Which importance score picks the best cubic operators

Example 1: the molecule AlClH₂ (SMILES [AlH2][Cl]), in 6-31G

The molecule AlClH₂ (SMILES [AlH2][Cl]). Its nuclei are fixed at these points, in Å:
Al 0 0 −1.019
Cl 0 0 0.995
H3 0 1.305 −1.832
H4 0 −1.305 −1.832
We keep 12 electrons in 20 localized RHF/6-31G orbitals, and freeze 20 core electrons. Filled in Hartree–Fock: 1 = σ(Al–Cl), 2 = σ(Al–H3), 3 = σ(Al–H4), 4 = sp(Cl), 5 = px(Cl), 6 = py(Cl). Empty: 7 = px(Al), 8 = σ*(Al–Cl), 9 = σ*(Al–H3), 10 = σ*(Al–H4). Outer (empty, and beyond the valence shells): 11–14 = s, px, py, pz on Al; 15–18 = s, px, py, pz on Cl; 19 = s on H3; 20 = s on H4.

H is the Hamiltonian in these orbitals, defined by its integrals rounded to doubles, and E₀ is its lowest singlet energy, in this finite basis and not the continuum. Energies are in millihartree, measured from the Hartree–Fock energy, rounded to −702.54282 hartree. Hartree–Fock means the solution that our iterations reach, which need not be the lowest. Bounds are proved, rounding errors included, and other numbers are only computed. The bounds are rounded outwards, and the windows between them come from the printed numbers. A solve can stop short of its optimum, usually by under 0.1 millihartree, so two solves of the same program can differ slightly.

A lower bound L comes from a semidefinite program that writes H − L as a sum of squares, plus terms that vanish at this electron number and spin. The P, Q and G conditions supply the squares O†O in which O is a sum of terms a_p a_q (P), of terms a†_p a†_q (Q), or of terms a†_p a_q and a constant (G). The T2′ condition supplies (C + u)†(C + u) + (C + v)(C + v)†, whose three-body parts cancel. Here C is a sum of cubic terms a†_p a_q a_r, and u and v are sums of single annihilators. We use the doublet part of T2′, in which C has spin ½ and is a sum of terms E_pq a_r, where E_pq = a†_p↑ a_q↑ + a†_p↓ a_q↓. The dual program minimizes the energy over one- and two-electron density matrices that give the vanishing terms a zero mean and no allowed square a negative one. No real state need have these relaxed density matrices. A square's mean is a quadratic form in its coefficients, so each condition says that this form's matrix has no negative eigenvalue. To write it, we normal-order the terms with respect to Hartree–Fock, and count distinct products of spin-orbital operators as orthonormal.

An upper bound comes from a trial state, for which we try two or more choices of orbitals and starting point, suggested by a rough solve with T2′, and keep the most promising. Apart from the bound, we compute the state's second-order perturbation correction, from a random sample of its terms if there are too many to sum.

A selected-CI trial state of about 1 million determinants in natural orbitals gives E₀ ≤ −94.8, and second-order perturbation theory would lower its energy by 0.03. P, Q and G give E₀ ≥ −119.0, so the window between the bounds is 24.2 wide.

The whole T2′ matrix has rows for 20³ = 8000 index triples pqr. It gives E₀ ≥ −95.4, a window of 0.6. We now start from no triples, and add them in batches. In each round every score below proposes the remaining triples that it ranks highest, we solve with each proposal, and we keep the one that gains most. The batches' sizes are drawn at random, first as 2% to 4% of all triples and then as 45% to 90% of those that we have, and rounded to one figure. We stop once we have 97% of the whole matrix's gain, or when the next batch, before rounding, would take us past 70% of its triples. The triples pqr and prq go together, with the larger of their scores. We work out the scores with energies in hartree, and add 10⁻⁷ d_p d_q d_r to break ties. Here d_p is how far the trial state's occupation of p lies from Hartree–Fock's.
- median change: the median of d_p, d_q and d_r.
- product: d_p d_q d_r.
- occupied annihilators: how many of q and r are occupied in Hartree–Fock.
- exchange: the exchange integral (pq|qp) times d_r.
- eigenvectors: the squared coefficient of the triple in the ten lowest eigenvectors of the whole T2′ matrix at the present relaxed density matrices, each weighted by the size of its eigenvalue, and averaged over pqr and prq.
- weighted eigenvectors: the triple's diagonal element in the whole T2′ matrix at the present relaxed density matrices, times its squared coefficient in the ten lowest eigenvectors, each weighted by the size of its eigenvalue, and averaged over pqr and prq.

In order of the orbitals, d = 0.017, 0.031, 0.031, 0.013, 0.021, 0.015, 0.014, 0.015, 0.026, 0.026, 0.003, 0.001, 0.003, 0.003, 0.006, 0.009, 0.009, 0.006, 0.002, 0.002.

Before trying a change, we find the lowest and the fifth-lowest eigenvalue of the enlarged T2′ matrix at the present relaxed density matrices, in thousandths. A negative eigenvalue is a violation, and any above −0.05 is shown as 0. For each proposal we also give its two highest triples, and its commonest patterns. A pattern such as e†ff says that p is an empty valence orbital and q and r are filled, and o is outer.

Round 1, with a batch of at most 200 triples.
score | highest triples | patterns | lowest eigenvalue | fifth
median change | (3,3,3) (2,3,3) | f†fo 32%, f†ff 28%, f†fe 16% | −4.4 | −3.0
product | (3,3,3) (2,3,3) | f†fe 32%, f†ff 30%, e†ff 16% | −6.9 | −4.5
occupied annihilators | (3,3,3) (2,3,3) | f†ff 59%, e†ff 37% | −4.6 | −0.4
exchange | (4,4,3) (4,4,2) | f†ff 29%, f†fe 23%, o†fo 17% | −3.1 | −1.4
eigenvectors | (2,2,2) (3,3,3) | f†fe 39%, f†ff 30%, e†ee 14% | −10.0 | −7.2
weighted eigenvectors | (9,2,2) (10,3,3) | e†ff 27%, f†ee 26%, f†ff 12% | −12.4 | −4.5
Gains (here and below, from the unrounded bounds), largest first: weighted eigenvectors 2.4, eigenvectors 1.6, product 0.94, median change 0.88, occupied annihilators 0.75, exchange 0.36.
The best proposal makes 200 triples and gives E₀ ≥ −116.6, a window of 21.8.

Round 2, with a batch of at most 90 triples.
score | highest triples | patterns | lowest eigenvalue | fifth
median change | (2,3,3) (3,9,3) | f†ff 42%, f†fo 27%, f†fe 22% | −2.0 | −0.7
product | (2,3,3) (3,2,2) | f†fe 38%, f†ff 33%, e†fe 13% | −2.1 | −0.9
occupied annihilators | (2,3,3) (3,2,2) | f†ff 67%, e†ff 33% | −2.0 | −0.7
exchange | (4,4,3) (4,4,2) | o†fo 27%, f†ff 26%, f†fe 25% | −6.2 | −1.4
eigenvectors | (6,6,2) (6,6,3) | f†ff 38%, f†fe 31%, e†ee 18% | −6.2 | −1.9
weighted eigenvectors | (6,17,17) (7,5,5) | o†ff 24%, f†oo 19%, f†eo 16% | −5.0 | −2.4
Gains, largest first: weighted eigenvectors 1.6, eigenvectors 1.5, exchange 1.4, occupied annihilators 0.61, median change 0.51, product 0.49.
The best proposal makes 289 triples and gives E₀ ≥ −115.0, a window of 20.2.

Round 3, with a batch of at most 200 triples.
score | highest triples | patterns | lowest eigenvalue | fifth
median change | (2,3,3) (3,9,3) | f†fo 40%, o†ff 18%, f†ff 17% | −2.4 | −1.3
product | (2,3,3) (3,2,2) | f†fe 35%, e†fe 30%, f†ff 18% | −2.6 | −1.3
occupied annihilators | (2,3,3) (3,2,2) | f†ff 61%, e†ff 28%, o†ff 12% | −2.5 | −1.3
exchange | (4,4,3) (4,4,2) | o†fo 31%, f†ff 17%, o†eo 16% | −3.0 | −1.5
eigenvectors | (1,8,1) (1,3,1) | f†fe 25%, f†ff 22%, e†fe 18% | −3.9 | −2.7
weighted eigenvectors | (15,5,5) (14,1,1) | f†eo 34%, f†oo 16%, o†ff 14% | −5.9 | −3.2
Gains, largest first: weighted eigenvectors 5.4, eigenvectors 2.8, exchange 2.2, occupied annihilators 1.5, median change 1.3, product 1.2.
The best proposal makes 488 triples and gives E₀ ≥ −109.6, a window of 14.8.

Round 4, with a batch of at most 400 triples.
score | highest triples | patterns | lowest eigenvalue | fifth
median change | (3,9,3) (5,3,3) | f†fo 20%, f†fe 15%, e†fo 10% | −2.1 | −1.4
product | (2,10,3) (3,10,2) | f†fe 32%, e†fe 21%, f†ff 20% | −2.0 | −1.5
occupied annihilators | (5,3,3) (2,5,3) | o†ff 44%, f†ff 42%, e†ff 14% | −2.7 | −1.5
exchange | (4,10,4) (4,9,4) | o†fo 28%, o†eo 20%, f†fo 12% | −1.7 | −1.2
eigenvectors | (1,3,2) (4,8,1) | f†fe 27%, f†ff 22%, e†fe 15% | −3.0 | −2.1
weighted eigenvectors | (17,4,1) (5,17,7) | f†eo 29%, f†fe 14%, f†oo 12% | −4.0 | −2.5
Gains, largest first: weighted eigenvectors 5.2, occupied annihilators 4.1, eigenvectors 3.1, exchange 2.6, median change 1.9, product 1.4.
The best proposal makes 887 triples and gives E₀ ≥ −104.4, a window of 9.6.

Round 5, with a batch of at most 700 triples.
score | highest triples | patterns | lowest eigenvalue | fifth
median change | (5,3,3) (4,3,3) | f†fe 15%, f†fo 12%, e†fo 11% | −1.5 | −1.0
product | (2,10,3) (3,9,2) | f†fe 26%, e†fe 17%, f†ff 16% | −1.5 | −0.9
occupied annihilators | (5,3,3) (2,5,3) | o†ff 37%, f†fe 21%, f†ff 20% | −1.7 | −1.2
exchange | (4,10,4) (4,9,4) | o†fo 21%, f†fo 17%, o†oo 11% | −1.1 | −1.1
eigenvectors | (18,18,7) (16,16,7) | e†fo 16%, f†fo 12%, o†fo 12% | −2.2 | −1.7
weighted eigenvectors | (18,6,1) (17,5,5) | o†ff 14%, f†eo 12%, f†oo 12% | −2.3 | −1.8
Gains, largest first: weighted eigenvectors 4.4, occupied annihilators 3.7, eigenvectors 3.4, exchange 2.7, median change 1.7, product 1.3.
The best proposal makes 1587 triples and gives E₀ ≥ −100.0, a window of 5.2.

Round 6, with a batch of at most 900 triples.
score | highest triples | patterns | lowest eigenvalue | fifth
median change | (16,3,3) (3,18,3) | f†fo 23%, o†fe 16%, e†fo 14% | −0.7 | −0.4
product | (2,5,3) (3,5,2) | f†fo 16%, f†fe 16%, o†fe 12% | −0.7 | −0.4
occupied annihilators | (2,5,3) (3,5,2) | f†fo 18%, o†ff 17%, f†fe 16% | −0.8 | −0.5
exchange | (4,10,4) (4,9,4) | o†fo 19%, o†oo 14%, o†eo 14% | −0.9 | −0.8
eigenvectors | (18,18,6) (18,18,2) | o†fo 26%, e†fo 18%, o†eo 16% | −1.3 | −1.1
weighted eigenvectors | (18,5,1) (18,18,6) | o†fe 14%, e†fo 12%, e†eo 10% | −1.3 | −1.0
Gains, largest first: weighted eigenvectors 2.9, eigenvectors 2.4, exchange 2.1, occupied annihilators 1.6, median change 1.1, product 0.93.
The best proposal makes 2486 triples and gives E₀ ≥ −97.1, a window of 2.3.

Round 7, with a batch of at most 2000 triples.
score | highest triples | patterns | lowest eigenvalue | fifth
median change | (3,19,3) (2,5,3) | f†fo 27%, e†fo 17%, o†fe 16% | −0.5 | −0.3
product | (2,5,3) (3,5,2) | f†fo 22%, o†fe 13%, e†fo 13% | −0.4 | −0.4
occupied annihilators | (2,5,3) (3,5,2) | f†fo 27%, o†fo 24%, e†fo 16% | −0.5 | −0.4
exchange | (19,19,3) (20,20,3) | o†fo 21%, o†eo 14%, f†fo 13% | −0.6 | −0.5
eigenvectors | (11,14,2) (11,14,3) | o†fo 30%, o†eo 21%, o†oo 15% | −0.7 | −0.6
weighted eigenvectors | (13,8,8) (15,15,1) | o†fo 20%, o†eo 13%, e†fo 10% | −0.8 | −0.6
Gains, largest first: weighted eigenvectors 1.5, eigenvectors 1.3, exchange 1.2, occupied annihilators 1.0, median change 0.88, product 0.88.
The best proposal makes 4485 triples and gives E₀ ≥ −95.6, a window of 0.8.

So 56% of the triples gain 23.4 of the possible 23.6, or 99%.

Example 2: chloramine, in 6-31G

The definitions and methods carry over from above, with every symbol now referring to this example.

Chloramine (ClH₂N, SMILES NCl). Its nuclei are fixed at these points, in Å:
N 1.114 0.127 0
Cl −0.629 −0.008 0
H3 1.444 −0.372 0.823
H4 1.444 −0.372 −0.823
We keep 14 electrons in 20 localized RHF/6-31G orbitals, and freeze 12 core electrons. Filled in Hartree–Fock: 1 = sp(N), 2 = σ(N–Cl), 3 = σ(N–H3), 4 = σ(N–H4), 5 = s(Cl), 6 = pz(Cl), 7 = p(Cl). Empty: 8 = σ*(N–Cl), 9 = σ*(N–H3), 10 = σ*(N–H4). Outer (empty, and beyond the valence shells): 11–14 = s, px, py, pz on N; 15–18 = s, px, py, pz on Cl; 19 = s on H3; 20 = s on H4.

Energies are in millihartree, measured from the Hartree–Fock energy, rounded to −514.99076 hartree.

A selected-CI trial state of about 2 million determinants in natural orbitals gives E₀ ≤ −176.1, and second-order perturbation theory would lower its energy by 0.10. P, Q and G give E₀ ≥ −219.0, so the window between the bounds is 42.9 wide.

The whole T2′ matrix has rows for 20³ = 8000 index triples pqr. It gives E₀ ≥ −177.3, a window of 1.2. We now start from no triples, and add them in batches. Here d_p is how far the trial state's occupation of p lies from Hartree–Fock's, and Γ_ps,qr = Σ_στ ⟨a†_pσ a†_sτ a_rτ a_qσ⟩ is the two-electron density matrix.
- least change: the least of d_p, d_q and d_r.
- occupied indices: how many of p, q and r are occupied in Hartree–Fock.
- integrals: the sum of (pq|sr)² over s ≠ r.
- relaxed Γ: the sum of Γ_ps,qr² over s in the present relaxed density matrices, for p and s different from q and r.
- trial Γ: the sum of Γ_ps,qr² over s in the trial state, for p and s different from q and r.

In order of the orbitals, d = 0.025, 0.051, 0.028, 0.028, 0.013, 0.013, 0.013, 0.057, 0.024, 0.024, 0.005, 0.004, 0.015, 0.004, 0.007, 0.004, 0.011, 0.010, 0.002, 0.002.

Round 1, with a batch of at most 300 triples.
score | highest triples | patterns | lowest eigenvalue | fifth
least change | (8,8,8) (2,8,8) | f†fe 30%, f†ff 21%, e†fe 18% | −8.5 | −6.7
median change | (8,8,8) (2,8,8) | f†fe 17%, f†ff 13%, e†fe 10% | −2.6 | −1.9
occupied indices | (2,2,2) (2,4,2) | f†ff 100% | −1.4 | −0.3
integrals | (1,8,1) (1,13,1) | f†ff 18%, f†fo 17%, f†fe 10% | −3.3 | −1.7
relaxed Γ | (2,8,8) (8,2,2) | f†eo 27%, o†ff 26%, e†ff 18% | −8.4 | −4.0
trial Γ | (2,8,8) (8,2,2) | f†eo 29%, o†ff 26%, f†oo 18% | −5.1 | −1.8
weighted eigenvectors | (2,8,8) (8,2,2) | e†ff 20%, f†fe 13%, f†ff 12% | −11.8 | −8.0
Gains (here and below, from the unrounded bounds), largest first: weighted eigenvectors 7.0, relaxed Γ 6.3, least change 3.6, trial Γ 2.3, integrals 0.92, median change 0.28, occupied indices 0.04.
The best proposal makes 299 triples and gives E₀ ≥ −212.0, a window of 35.9.

Round 2, with a batch of at most 300 triples.
score | highest triples | patterns | lowest eigenvalue | fifth
least change | (4,8,2) (4,2,2) | f†fe 21%, e†fe 20%, f†ff 11% | −3.3 | −2.1
median change | (8,13,8) (13,8,8) | f†ff 17%, f†fe 15%, f†fo 14% | −2.3 | −1.5
occupied indices | (4,2,2) (3,2,2) | f†ff 100% | −3.9 | −1.9
integrals | (3,8,3) (4,8,4) | f†fo 21%, o†fo 13%, o†eo 11% | −3.7 | −1.7
relaxed Γ | (8,6,2) (17,7,6) | o†ff 33%, f†eo 32%, f†oo 18% | −5.2 | −3.2
trial Γ | (18,7,6) (17,7,6) | o†ff 31%, f†eo 27%, f†oo 19% | −4.7 | −2.8
weighted eigenvectors | (6,18,18) (15,6,6) | f†eo 31%, f†oo 20%, o†ff 17% | −7.0 | −5.0
Gains, largest first: trial Γ 10.9, relaxed Γ 10.8, weighted eigenvectors 10.6, integrals 5.9, least change 3.3, median change 2.8, occupied indices 1.6.
The best proposal makes 599 triples and gives E₀ ≥ −201.1, a window of 25.0.

Round 3, with a batch of at most 400 triples.
score | highest triples | patterns | lowest eigenvalue | fifth
least change | (4,8,2) (4,2,2) | f†fe 27%, f†ff 20%, e†fe 16% | −3.7 | −2.1
median change | (8,13,8) (13,8,8) | f†fo 21%, f†ff 18%, f†fe 17% | −2.8 | −1.9
occupied indices | (4,2,2) (3,2,2) | f†ff 77%, f†fe 17% | −5.0 | −2.7
integrals | (3,8,3) (4,8,4) | f†fo 22%, o†fo 18%, e†eo 11% | −4.7 | −2.1
relaxed Γ | (13,7,6) (14,7,6) | o†ff 31%, f†eo 28%, f†oo 24% | −3.2 | −2.2
trial Γ | (3,11,8) (4,11,8) | f†eo 33%, o†ff 22%, f†oo 18% | −2.6 | −1.8
weighted eigenvectors | (1,14,14) (1,6,1) | f†ff 21%, f†eo 16%, f†oo 16% | −5.7 | −4.2
Gains, largest first: weighted eigenvectors 8.2, integrals 7.4, trial Γ 6.5, relaxed Γ 6.2, occupied indices 4.3, median change 4.1, least change 3.9.
The best proposal makes 998 triples and gives E₀ ≥ −192.9, a window of 16.8.

Round 4, with a batch of at most 500 triples.
score | highest triples | patterns | lowest eigenvalue | fifth
least change | (4,2,2) (4,8,4) | f†fe 28%, f†ff 22%, e†fe 12% | −1.9 | −1.3
median change | (8,13,8) (8,11,8) | f†fo 33%, f†ff 17%, o†fe 12% | −1.2 | −0.9
occupied indices | (4,2,2) (3,2,2) | f†ff 45%, f†fe 33%, f†fo 14% | −1.7 | −1.0
integrals | (3,8,3) (4,8,4) | o†fo 21%, f†fo 21%, o†oo 20% | −1.7 | −1.2
relaxed Γ | (14,6,1) (14,7,6) | o†ff 38%, f†oo 27%, f†eo 22% | −1.7 | −1.1
trial Γ | (8,6,1) (17,7,3) | o†ff 26%, f†eo 24%, f†oo 19% | −1.6 | −1.0
weighted eigenvectors | (3,1,1) (4,1,1) | f†ff 18%, f†oo 17%, f†eo 13% | −2.7 | −1.8
Gains, largest first: integrals 5.8, trial Γ 5.2, weighted eigenvectors 5.2, relaxed Γ 4.7, median change 2.7, least change 2.6, occupied indices 2.0.
The best proposal makes 1497 triples and gives E₀ ≥ −187.1, a window of 11.0.

Round 5, with a batch of at most 900 triples.
score | highest triples | patterns | lowest eigenvalue | fifth
least change | (4,2,2) (2,4,4) | f†ff 24%, f†fe 24%, f†fo 12% | −2.1 | −1.3
median change | (16,8,8) (20,8,8) | f†fo 26%, f†ff 15%, f†fe 13% | −2.0 | −1.2
occupied indices | (4,2,2) (3,2,2) | f†fo 34%, f†ff 24%, f†fe 24% | −1.8 | −1.0
integrals | (12,16,12) (10,15,10) | o†fo 18%, f†fo 13%, o†oo 12% | −2.1 | −1.3
relaxed Γ | (14,7,6) (14,6,1) | f†oo 37%, o†ff 31%, f†eo 19% | −1.4 | −1.1
trial Γ | (8,6,1) (17,7,3) | f†oo 28%, o†ff 26%, f†eo 19% | −1.3 | −1.1
weighted eigenvectors | (16,8,8) (3,1,1) | f†oo 20%, f†ff 16%, f†eo 13% | −2.7 | −2.0
Gains, largest first: trial Γ 5.5, weighted eigenvectors 5.4, relaxed Γ 4.9, integrals 4.2, median change 3.7, least change 3.2, occupied indices 3.2.
The best proposal makes 2397 triples and gives E₀ ≥ −181.6, a window of 5.5.

Round 6, with a batch of at most 2000 triples.
score | highest triples | patterns | lowest eigenvalue | fifth
least change | (3,8,4) (4,8,3) | f†fo 18%, o†fo 13%, f†ff 10% | −1.9 | −1.6
median change | (20,8,8) (19,8,8) | f†fo 19%, e†fo 13%, o†fe 12% | −2.1 | −1.4
occupied indices | (3,4,2) (4,3,2) | f†fo 38%, e†fo 13%, o†fe 11% | −1.8 | −1.4
integrals | (12,16,12) (10,15,10) | o†fo 22%, o†oo 19%, f†fo 12% | −2.0 | −1.5
relaxed Γ | (14,7,1) (7,18,14) | f†fo 16%, f†oo 15%, o†fo 12% | −2.0 | −1.4
trial Γ | (11,7,4) (16,3,3) | f†fo 18%, o†fo 17%, f†oo 15% | −1.9 | −1.3
weighted eigenvectors | (3,4,4) (3,2,1) | f†fo 17%, o†fo 14% | −2.4 | −1.8
Gains, largest first: weighted eigenvectors 3.5, integrals 3.5, relaxed Γ 3.4, trial Γ 3.3, median change 3.1, occupied indices 2.9, least change 2.7.
The best proposal makes 4396 triples and gives E₀ ≥ −178.1, a window of 2.0.

So 55% of the triples gain 40.9 of the possible 41.7, or 98%.

Example 3: chloramine with its N–H3 and N–H4 bonds stretched to 1.35 Å, in 6-31G

The definitions and methods carry over from above, with every symbol now referring to this example.

Chloramine (ClH₂N, SMILES NCl), with its N–H3 and N–H4 bonds stretched from 1.02 to 1.35 Å. Its nuclei are fixed at these points, in Å:
N 1.106 0.139 0
Cl −0.637 0.004 0
H3 1.544 −0.523 1.092
H4 1.544 −0.523 −1.092
We keep 14 electrons in 20 localized RHF/6-31G orbitals, and freeze 12 core electrons. Filled in Hartree–Fock: 1 = sp(N), 2 = σ(N–Cl), 3 = σ(N–H3), 4 = σ(N–H4), 5 = s(Cl), 6 = pz(Cl), 7 = p(Cl). Empty: 8 = σ*(N–Cl), 9 = σ*(N–H3), 10 = σ*(N–H4). Outer (empty, and beyond the valence shells): 11–14 = s, px, py, pz on N; 15–18 = s, px, py, pz on Cl; 19 = s on H3; 20 = s on H4.

Energies are in millihartree, measured from the Hartree–Fock energy, rounded to −514.88042 hartree.

A selected-CI trial state of about 1 million determinants in localized orbitals gives E₀ ≤ −208.7, and second-order perturbation theory would lower its energy by 0.32. P, Q and G give E₀ ≥ −257.3, so the window between the bounds is 48.6 wide.

The whole T2′ matrix has rows for 20³ = 8000 index triples pqr. It gives E₀ ≥ −210.7, a window of 2.0. We now start from no triples, and add them in batches. Here d_p is how far the trial state's occupation of p lies from Hartree–Fock's, and Γ_ps,qr = Σ_στ ⟨a†_pσ a†_sτ a_rτ a_qσ⟩ is the two-electron density matrix.
- occupied annihilators: how many of q and r are occupied in Hartree–Fock.
- exchange: the exchange integral (pq|qp) times d_r.
- amplitudes: the sum over s of the squared first-order amplitude (pq|sr)/(|f_p − f_q| + |f_s − f_r|), with f the diagonal of the spin-averaged Fock matrix, when q and r are occupied and p and s empty or the reverse.
- relaxed Γ: the sum of Γ_ps,qr² over s in the present relaxed density matrices, for p and s different from q and r.
- trial Γ: the sum of Γ_ps,qr² over s in the trial state, for p and s different from q and r.
- eigenvectors: the squared coefficient of the triple in the ten lowest eigenvectors of the whole T2′ matrix at the present relaxed density matrices, each weighted by the size of its eigenvalue, and averaged over pqr and prq.

In order of the orbitals, d = 0.034, 0.056, 0.068, 0.068, 0.013, 0.014, 0.014, 0.063, 0.071, 0.071, 0.007, 0.005, 0.012, 0.005, 0.008, 0.004, 0.011, 0.010, 0.002, 0.002.

Round 1, with a batch of at most 300 triples.
score | highest triples | patterns | lowest eigenvalue | fifth
occupied annihilators | (9,3,3) (9,4,3) | f†ff 52%, e†ff 37%, o†ff 11% | −6.2 | 0
exchange | (1,9,1) (1,10,1) | o†fo 27%, o†eo 20%, f†ff 18% | −7.7 | −3.7
amplitudes | (9,3,3) (10,4,4) | o†ff 28%, f†eo 25%, f†oo 22% | −9.3 | −2.8
relaxed Γ | (4,10,10) (3,9,9) | o†ff 23%, e†ff 21%, f†eo 21% | −9.1 | −4.5
trial Γ | (3,9,9) (4,10,10) | f†eo 23%, o†ff 22%, e†ff 18% | −7.1 | −1.8
eigenvectors | (4,10,4) (3,9,3) | f†fe 37%, e†fe 24%, f†ff 23% | −10.8 | −8.9
weighted eigenvectors | (9,3,3) (10,4,4) | e†ff 21%, f†fe 18%, f†ee 15% | −15.0 | −11.1
Gains (here and below, from the unrounded bounds), largest first: weighted eigenvectors 7.2, amplitudes 5.6, relaxed Γ 4.8, eigenvectors 3.9, trial Γ 2.4, exchange 2.1, occupied annihilators 1.0.
The best proposal makes 300 triples and gives E₀ ≥ −250.1, a window of 41.4.

Round 2, with a batch of at most 200 triples.
score | highest triples | patterns | lowest eigenvalue | fifth
occupied annihilators | (4,3,3) (3,4,4) | f†ff 60%, e†ff 26%, o†ff 14% | −2.5 | −1.4
exchange | (5,9,5) (5,10,5) | o†fo 40%, o†eo 30%, f†ff 16% | −4.0 | −2.8
amplitudes | (18,6,6) (17,7,7) | o†ff 33%, f†eo 32%, f†oo 32% | −5.7 | −3.3
relaxed Γ | (8,7,2) (8,6,2) | f†eo 34%, o†ff 31%, f†oo 18% | −5.9 | −3.3
trial Γ | (18,7,6) (17,7,6) | f†eo 31%, o†ff 29%, f†oo 24% | −6.1 | −3.1
eigenvectors | (6,6,4) (6,6,3) | f†ff 42%, f†fe 34%, e†fe 14% | −5.0 | −3.9
weighted eigenvectors | (6,18,18) (6,15,15) | f†eo 31%, f†oo 24%, o†ff 13% | −7.9 | −4.0
Gains, largest first: amplitudes 8.8, weighted eigenvectors 8.1, relaxed Γ 7.2, trial Γ 6.8, exchange 3.6, eigenvectors 2.6, occupied annihilators 1.5.
The best proposal makes 500 triples and gives E₀ ≥ −241.3, a window of 32.6.

Round 3, with a batch of at most 300 triples.
score | highest triples | patterns | lowest eigenvalue | fifth
occupied annihilators | (4,3,3) (3,4,4) | f†ff 59%, o†ff 22%, e†ff 19% | −3.6 | −2.3
exchange | (5,9,5) (5,10,5) | o†fo 29%, f†ff 25%, o†eo 20% | −5.3 | −3.3
amplitudes | (5,9,8) (5,10,8) | f†eo 41%, o†ff 30%, f†oo 16% | −4.3 | −2.1
relaxed Γ | (6,14,8) (8,6,5) | f†eo 33%, o†ff 29%, e†ff 24% | −5.1 | −2.6
trial Γ | (5,10,8) (5,9,8) | f†eo 30%, o†ff 23%, e†ff 15% | −4.5 | −2.1
eigenvectors | (6,6,1) (6,6,4) | f†ff 48%, f†fe 25%, e†fe 13% | −6.5 | −4.5
weighted eigenvectors | (4,6,4) (3,6,3) | f†eo 25%, f†ff 21%, f†fe 13% | −7.7 | −5.3
Gains, largest first: weighted eigenvectors 8.3, relaxed Γ 7.2, amplitudes 6.7, trial Γ 6.7, eigenvectors 6.1, exchange 5.6, occupied annihilators 4.1.
The best proposal makes 799 triples and gives E₀ ≥ −233.0, a window of 24.3.

Round 4, with a batch of at most 700 triples.
score | highest triples | patterns | lowest eigenvalue | fifth
occupied annihilators | (3,4,2) (4,3,2) | o†ff 55%, f†ff 36% | −3.5 | −2.2
exchange | (5,9,5) (5,10,5) | o†fo 27%, o†eo 17%, f†fo 14% | −2.8 | −2.3
amplitudes | (11,4,3) (11,4,2) | o†ff 34%, f†oo 30%, f†eo 28% | −2.7 | −2.0
relaxed Γ | (8,6,5) (14,7,6) | o†ff 31%, f†eo 26%, f†oo 22% | −3.2 | −2.2
trial Γ | (16,6,5) (16,7,5) | o†ff 27%, f†eo 21%, f†oo 15% | −2.9 | −2.1
eigenvectors | (1,9,3) (5,6,5) | f†ff 20%, f†fe 19%, o†fo 16% | −5.3 | −3.1
weighted eigenvectors | (1,9,3) (5,6,5) | f†ff 17%, f†eo 16%, f†oo 10% | −5.3 | −3.5
Gains, largest first: weighted eigenvectors 9.2, trial Γ 8.4, eigenvectors 8.2, relaxed Γ 7.7, exchange 7.4, occupied annihilators 7.1, amplitudes 6.2.
The best proposal makes 1499 triples and gives E₀ ≥ −223.8, a window of 15.1.

Round 5, with a batch of at most 700 triples.
score | highest triples | patterns | lowest eigenvalue | fifth
occupied annihilators | (3,4,2) (4,3,2) | o†ff 45%, f†ff 19% | −1.5 | −1.0
exchange | (5,9,5) (5,10,5) | o†fo 28%, o†eo 17%, f†fo 14% | −1.9 | −1.4
amplitudes | (11,4,3) (16,7,5) | f†oo 43%, o†ff 36%, f†eo 18% | −1.1 | −0.8
relaxed Γ | (8,7,5) (16,7,5) | o†ff 33%, f†oo 32%, f†eo 13% | −1.4 | −1.1
trial Γ | (16,7,5) (19,4,3) | o†ff 27%, f†oo 21%, f†eo 15% | −1.4 | −1.1
eigenvectors | (12,9,8) (12,10,8) | o†fo 32%, o†eo 15%, e†fo 11% | −2.5 | −1.9
weighted eigenvectors | (10,14,4) (9,14,3) | f†fo 11%, o†fe 10% | −2.6 | −1.9
Gains, largest first: weighted eigenvectors 6.9, eigenvectors 6.4, exchange 5.6, trial Γ 5.2, relaxed Γ 4.6, occupied annihilators 3.6, amplitudes 3.2.
The best proposal makes 2199 triples and gives E₀ ≥ −216.9, a window of 8.2.

Round 6, with a batch of at most 1000 triples.
score | highest triples | patterns | lowest eigenvalue | fifth
occupied annihilators | (9,5,4) (10,5,3) | f†fo 25%, o†ff 24%, e†fo 16% | −0.9 | −0.6
exchange | (5,9,5) (5,10,5) | o†fo 24%, f†fo 16%, o†eo 16% | −1.3 | −1.0
amplitudes | (18,7,7) (16,2,1) | f†oo 47%, o†ff 25%, f†eo 14% | −0.6 | −0.4
relaxed Γ | (18,7,7) (16,2,1) | f†oo 39%, o†ff 24%, f†eo 13% | −0.8 | −0.6
trial Γ | (1,11,3) (1,11,4) | f†oo 28%, o†ff 19%, f†fo 17% | −0.9 | −0.7
eigenvectors | (16,18,16) (11,14,1) | o†fo 44%, o†eo 18%, o†oo 12% | −1.4 | −1.2
weighted eigenvectors | (18,7,7) (5,7,7) | o†fo 24%, f†fo 17% | −1.4 | −1.1
Gains, largest first: weighted eigenvectors 3.7, exchange 3.4, eigenvectors 3.4, trial Γ 3.0, relaxed Γ 2.8, occupied annihilators 2.5, amplitudes 2.0.
The best proposal makes 3198 triples and gives E₀ ≥ −213.2, a window of 4.5.

So 40% of the triples gain 44.1 of the possible 46.6, or 95%.